Density-matrix bounds for methanethiol (CH₃SH) as the orbital space grows

The model geometry is Cs, with these bond lengths in Å: C–S 1.81; C–H1, C–H3 1.09; C–H2 1.09; S–H4 1.35. Angles: H2–C–S 106°, H1–C–S 112°, H4–S–C 97°. Dihedrals: H1–C–S–H4 62°, H2–C–S–H4 180°. H(M) is the Coulomb Hamiltonian of 10 electrons in the 5 highest filled orbitals of restricted Hartree–Fock/cc-pVDZ and the first M − 5 of their MP2 natural virtual orbitals, with 8 inner orbitals (7 a′, 1 a″) kept full. This finite model is defined by its integrals in double precision, and its lower bounds say nothing about the continuum.

Orbitals (Cs labels; main atomic weights; outer means beyond the valence shells):
1 (a′): σ(C–H2, S–H4); C 2p 44%, S 3p 19%, H2 1s 14%
2 (a″): σ(C–H1, C–H3); C 2p 55%, H1/H3 1s 38%
3 (a′): σ(C–S, C–H, S–H); C 2p 36%, S 3p 30%, H4 1s 16%
4 (a′): σ(C–S, S–H4); S 3p 60%, C 2p 15%
5 (a″): S 3p
6 (a′): σ*(C–S); S 3p 46%, C 2p 30%, non-valence 10%
7 (a′): partly outer
8 (a″): σ*(C–H1, C–H3); H1/H3 1s 38%, C 2p 30%, non-valence 32%
9 (a′): σ*(C–H2); C 2p 38%, H2 1s 32%, non-valence 11%
10 (a″): outer S d
11 (a″): outer

E(M) is its lowest singlet eigenvalue, in millihartree (mEh) from the Hartree–Fock determinant Φ, at −437.7254 hartree. How tight are the lower bounds at M = 6, 7, 8, 9 and 11, and does a bound for one space hold in the next?

Energy bounds are rounded outwards (lower ones down, upper ones up), and the tabulated MP2, CCSD and CCSD(T) energies towards E. The gaps and percentages that follow come from the printed numbers, and are rounded up where marked ≤.

⟨H⟩ is linear in the one- and two-electron density matrices (the moments), so its minimum under conditions that every state obeys is a lower bound, here certified in interval arithmetic. The minimizing moments are called the optimum. With annihilators a, occupations n = a†a and their total N, ⟨B†B⟩ ≥ 0 for any linear combination B of monomials aa (D), a†a† (Q) or a†a (G). For aaa (T1) or a†aa (T2), the three-electron terms cancel in ⟨B†B + BB†⟩ ≥ 0. The moments are spin-invariant, and obey the sum rules ⟨X(N − 10)⟩ = ⟨XS_z⟩ = 0 for X = 1 or a†a.

The MP2 occupations of orbitals 6 to 11 are 0.023, 0.018, 0.014, 0.013, 0.011, 0.011. Full CI gives the trial states Ψ, which are numerically exact.
M | determinants | totally symmetric singlet functions | distinct moments | E ≤
6 | C(6,5)² = 36 | 13 | 204 | −11.1733
7 | C(7,5)² = 441 | 106 | 365 | −26.1659
8 | C(8,5)² = 3,136 | 606 | 583 | −37.9207
9 | C(9,5)² = 15,876 | 2,688 | 918 | −52.386
11 | C(11,5)² = 213,444 | 30,592 | 1,957 | −87.32

Lower bounds, each with its gap over the correlation energy −E(M) and its seconds (– was not run):
M | DQ | DQG | DQG+T1 | DQG+T1+T2
6 | −11.1734 (≤ 0.00090%, 0.05) | −11.1734 (≤ 0.00090%, 0.08) | −11.1734 (≤ 0.00090%, 0.1) | −11.1734 (≤ 0.00090%, 0.5)
7 | −41.03 (57%, 0.2) | −26.888 (2.8%, 0.2) | −26.400 (0.89%, 0.4) | −26.1711 (0.020%, 2.8)
8 | −127.2 (235%, 0.3) | −44.70 (18%, 0.6) | −40.16 (5.9%, 1.1) | −37.9974 (0.20%, 7.4)
9 | −266 (408%, 0.9) | −67.11 (28%, 1.4) | −57.16 (9.1%, 3.0) | −52.603 (0.41%, 22)
11 | −1055 (1108%, 3.2) | −110.1 (26%, 9.1) | −96.36 (10%, 11) | –
At M = 6 there are only two holes, for which Q is exact.

At M = 7 (moments are uncertified), the DQG optimum violates T1, for example on orbitals 3 [σ(C–S, C–H, S–H)], 4 [σ(C–S, S–H4)], 5 [S 3p], 6 [σ*(C–S)] and 7 [partly outer]. Take B₁ = a₅↑a₄↑a₃↓, B₂ = a₅↑a₄↓a₃↑, B₃ = a₆↓a₆↑a₅↑ and B₄ = a₇↓a₆↑a₅↑ (braces are anticommutators).
rounded mean of | Ψ | DQG
{B₁†, B₁} = n₃↓n₄↑n₅↑ + (1−n₃↓)(1−n₄↑)(1−n₅↑) = 1 − n₃↓ − n₄↑ − n₅↑ + n₃↓n₄↑ + n₃↓n₅↑ + n₄↑n₅↑ | 0.9822 | 0.9853
{B₂†, B₂} = n₃↑n₄↓n₅↑ + (1−n₃↑)(1−n₄↓)(1−n₅↑) | 0.9822 | 0.9851
{B₃†, B₃} = n₅↑n₆↑n₆↓ + (1−n₅↑)(1−n₆↑)(1−n₆↓) | 0.0137 | 0.0086
{B₄†, B₄} = n₅↑n₆↑n₇↓ + (1−n₅↑)(1−n₆↑)(1−n₇↓) | 0.0022 | 0.0010
{B₁†, B₂} = [n₅↑ + (1−n₅↑)]a†₃↓a†₄↑a₄↓a₃↑ = a†₃↓a†₄↑a₄↓a₃↑ | −0.0023 | −0.0022
{B₁†, B₃} = [n₅↑ + (1−n₅↑)]a†₃↓a†₄↑a₆↓a₆↑ = a†₃↓a†₄↑a₆↓a₆↑ | −0.0293 | −0.0300
{B₁†, B₄} = [n₅↑ + (1−n₅↑)]a†₃↓a†₄↑a₇↓a₆↑ = a†₃↓a†₄↑a₇↓a₆↑ | −0.0233 | −0.0220
{B₂†, B₃} = [n₅↑ + (1−n₅↑)]a†₃↑a†₄↓a₆↓a₆↑ = a†₃↑a†₄↓a₆↓a₆↑ | 0.0293 | 0.0300
{B₂†, B₄} = [n₅↑ + (1−n₅↑)]a†₃↑a†₄↓a₇↓a₆↑ = a†₃↑a†₄↓a₇↓a₆↑ | 0.0222 | 0.0228
{B₃†, B₄} = [n₅↑n₆↑ − (1−n₅↑)(1−n₆↑)]a†₆↓a₇↓ = −(1 − n₅↑ − n₆↑)a†₆↓a₇↓ | −0.0009 | −0.0012
For B = B₁ − B₂ + 7B₃ + 22B₄, the last column gives ⟨B†B + BB†⟩ = 0.9853 + 0.9851 + 49×0.0086 + 484×0.0010 + 2×0.0022 − 14×0.0300 − 44×0.0220 − 14×0.0300 − 44×0.0228 − 308×0.0012 = −0.3006, against 0.6055 in Ψ. Alone, this 4×4 block gives E ≥ −26.846, closing 5.8% of the gap.

At M = 7, the DQG optimum violates T2, for example on orbitals 3 [σ(C–S, C–H, S–H)], 4 [σ(C–S, S–H4)] and 5 [S 3p]. Take B₁ = a†₄↓a₅↓a₃↑ and B₂ = a†₅↑a₄↑a₃↑.
rounded mean of | Ψ | DQG
{B₁†, B₁} = n₃↑(1−n₄↓)n₅↓ + (1−n₃↑)n₄↓(1−n₅↓) = n₄↓ − n₃↑n₄↓ + n₃↑n₅↓ − n₄↓n₅↓ | 0.0069 | 0.0068
{B₂†, B₂} = n₃↑n₄↑(1−n₅↑) + (1−n₃↑)(1−n₄↑)n₅↑ | 0.0047 | 0.0009
{B₁†, B₂} = [n₃↑ + (1−n₃↑)]a†₅↑a†₅↓a₄↓a₄↑ = a†₅↑a†₅↓a₄↓a₄↑ | 0.0029 | 0.0032
In the last column the cross term's size exceeds the Cauchy–Schwarz limit √(0.0068×0.0009) = 0.0025. For B = B₁ − 2B₂, ⟨B†B + BB†⟩ = 0.0068 + 4×0.0009 − 4×0.0032 = −0.0024, against 0.0141 in Ψ. Alone, this 2×2 block gives E ≥ −26.882, closing 0.8% of the gap.

At M = 8, the DQG optimum violates T1, for example on orbitals 5 [S 3p], 7 [partly outer] and 8 [σ*(C–H1, C–H3)]. For B = a₈↑a₇↑a₅↑, {B†, B} = n₅↑n₇↑n₈↑ + (1−n₅↑)(1−n₇↑)(1−n₈↑) = 1 − n₅↑ − n₇↑ − n₈↑ + n₅↑n₇↑ + n₅↑n₈↑ + n₇↑n₈↑ has the mean 0.0005 in Ψ, but −0.0008 in that optimum. Alone, this inequality gives E ≥ −44.66, closing 0.6% of the gap.

At M = 8, the DQG optimum violates T2, for example on orbitals 3 [σ(C–S, C–H, S–H)], 4 [σ(C–S, S–H4)], 5 [S 3p], 7 [partly outer] and 8 [σ*(C–H1, C–H3)]. Take B₁ = a†₄↓a₇↑a₅↑, B₂ = a†₃↓a₇↑a₅↑ and B₃ = a†₅↓a₈↑a₅↑.
rounded mean of | Ψ | DQG
{B₁†, B₁} = (1−n₄↓)n₅↑n₇↑ + n₄↓(1−n₅↑)(1−n₇↑) = n₄↓ − n₄↓n₅↑ − n₄↓n₇↑ + n₅↑n₇↑ | 0.0045 | 0.0025
{B₂†, B₂} = (1−n₃↓)n₅↑n₇↑ + n₃↓(1−n₅↑)(1−n₇↑) | 0.0040 | 0.0021
{B₃†, B₃} = n₅↑(1−n₅↓)n₈↑ + (1−n₅↑)n₅↓(1−n₈↑) | 0.0010 | 0.0007
{B₁†, B₂} = −[n₅↑n₇↑ − (1−n₅↑)(1−n₇↑)]a†₃↓a₄↓ = (1 − n₅↑ − n₇↑)a†₃↓a₄↓ | 0.0021 | 0.0026
{B₁†, B₃} = −[n₅↑ + (1−n₅↑)]a†₅↓a†₇↑a₈↑a₄↓ = −a†₅↓a†₇↑a₈↑a₄↓ | 0.0007 | 0.0018
{B₂†, B₃} = −[n₅↑ + (1−n₅↑)]a†₅↓a†₇↑a₈↑a₃↓ = −a†₅↓a†₇↑a₈↑a₃↓ | −0.0002 | −0.0010
For B = B₁ − B₂ − B₃, the last column gives ⟨B†B + BB†⟩ = 0.0025 + 0.0021 + 0.0007 − 2×0.0026 − 2×0.0018 − 2×0.0010 = −0.0055, against 0.0035 in Ψ. Alone, this 3×3 block gives E ≥ −44.52, closing 2.7% of the gap.

The best bounds enclose the fall in E at each step. The last two columns name the first trial state that lies below the smaller space's lower bound.
step | at least | at most | undercuts DQG | undercuts DQ
6 → 7 | −11.1734 − (−26.1659) = 14.9925 | −11.1733 − (−26.1711) = 14.9978 | M = 7 | M = 7
7 → 8 | −26.1711 − (−37.9207) = 11.7496 | −26.1659 − (−37.9974) = 11.8315 | M = 8 | M = 9
8 → 9 | −37.9974 − (−52.386) = 14.3886 | −37.9207 − (−52.603) = 14.6823 | M = 9 | none here
9 → 11 | −52.603 − (−87.32) = 34.717 | −52.386 − (−96.36) = 43.974 | M = 11 | none here
So a bound does not carry over: the best one for M = 6, 7, 8 or 9 is provably false in the next space.

Floating-point approximations, and the side of E(M) on which the bounds put them:
M | MP2 | CCSD | CCSD(T)
6 | −7.5 above | −11.1734 undecided | −11.1734 undecided
7 | −17.3 above | −26.137 above | −26.1558 above
8 | −27.4 above | −37.799 above | −37.887 above
9 | −39.2 above | −52.18 above | −52.329 above
11 | −71.0 above | −86.84 above | −87.14 above
With all 39 virtual orbitals, MP2 gives −186.5.